The mixture A₂₀B₃ in a one-dimensional trap, with contact forces

20 bosons A of mass 4 and three bosons B of mass 3 move in ℝ, each with p²/2m + ½mx² (ħ = ω = 1). A pair at distance r has V = 0.05δ(r) for AA, V = 0.05δ(r) for AB and V = 0.1δ(r) for BB. E is the ground-state energy.

Bounds, including those on the pairs' levels, are rounded outwards (lower ones down, upper ones up). The gap and its percentage come from the printed numbers.

The total mass is 80 + 9 = 89. Post's identity makes H − 1/2 a sum of pair terms ½wp² + ½kr² + V, with k = mm′/89 and w = (m + m′)²/(89mm′). For gδ(r) the lowest level is η√(wk), where 2Γ(¾ − η/2)/Γ(¼ − η/2) = −γ and γ = g/(w³k)^¼.
pair | number | k | w | √(wk) | γ | η | level ≥
AA | 190 | 16/89 | 4/89 | 0.08989 | 0.7867 | 0.8320 | 0.0747
AB | 60 | 12/89 | 49/1068 | 0.07865 | 0.8323 | 0.8458 | 0.0665
BB | 3 | 9/89 | 4/89 | 0.06742 | 1.8167 | 1.0574 | 0.0712
So E ≥ 0.5 + 190 × 0.0747 + 60 × 0.0665 + 3 × 0.0712 = 18.8966.

The internal kinetic energy of A₂₀ and B₃ can be reshared, since any normalized mix of pᵢ − P/N, pⱼ − P′/N′ and two species' relative momentum is conjugate to r, with P and P′ their total momenta. A share s from N bosons of total mass M gives like pairs w = 4s/M, and n unlike pairs √w = Σ√(s(N − 1)²/Mn) + √((M + M′)²/89MM′n). A gives 0.9 (was 80/89) to AA and 0.1 (was 9/89) to AB; B gives 0.86 (was 80/89) to AB and 0.14 (was 9/89) to BB (20 ms to optimize).
pair | w, rounded down | √(wk) | γ | η | level ≥
AA | 0.9 × 1/20 ≥ 0.045000 | 0.08994 | 0.7859 | 0.8317 | 0.0748
AB | [√(0.1 × 361/4800) + √(0.86 × 1/135) + √(89/43200)]² ≥ 0.044912 | 0.07782 | 0.8458 | 0.8498 | 0.0661
BB | 0.14 × 4/9 ≥ 0.062222 | 0.07932 | 1.4234 | 0.9892 | 0.0784
Now E ≥ 0.5 + 190 × 0.0748 + 60 × 0.0661 + 3 × 0.0784 = 18.9132.

From above take exp(−½Σar²), with a = 0.125 for AA, 0.0932 for AB and 0.0284 for BB. A pair has ⟨r²⟩ = (1/2)R and ⟨δ⟩ = 1/√(πR), where R is its resistance in a network of conductances a. Modes within A have stiffness 20 × 0.125 + 3 × 0.0932 = 2.7796 and within B have stiffness 20 × 0.0932 + 3 × 0.0284 = 1.9492. Energies are rounded up.
pair | R | (1/4)a(1/m + 1/m′) | (1/4)kR | ⟨V⟩ | all such pairs
AA | 2/2.7796 ≈ 0.7195 | 0.01563 | 0.03234 | 0.03326 | 15.43370
AB | (19/20)/2.7796 + (2/3)/1.9492 + 1/5.592 ≈ 0.8626 | 0.01360 | 0.02908 | 0.03038 | 4.38360
BB | 2/1.9492 ≈ 1.026 | 0.00474 | 0.02594 | 0.05570 | 0.25914
With the centre of mass, E ≤ 20.5765.

So 18.9132 ≤ E ≤ 20.5765. The gap 1.6633 is 20% of the trial state's Σ|⟨V⟩| = 8.31, and resharing gained little. Gaussians of the unrounded widths overshoot the reshared levels by totals of 1.2227 for AA, 0.3826 for AB and 0.0552 for BB, leaving 0.0028 for the trial state's extra kinetic energy and rounding.

Changing only AB gives:
V for AB | A's share to AB | Post | reshared | upper
−0.05δ(r) | 0.263 | 14.168 | 14.576 | 16.530
0.025δ(r) | 0.09 | 18.206 | 18.224 | 19.638
0.1δ(r) | 0.15 | 19.778 | 19.821 | 22.307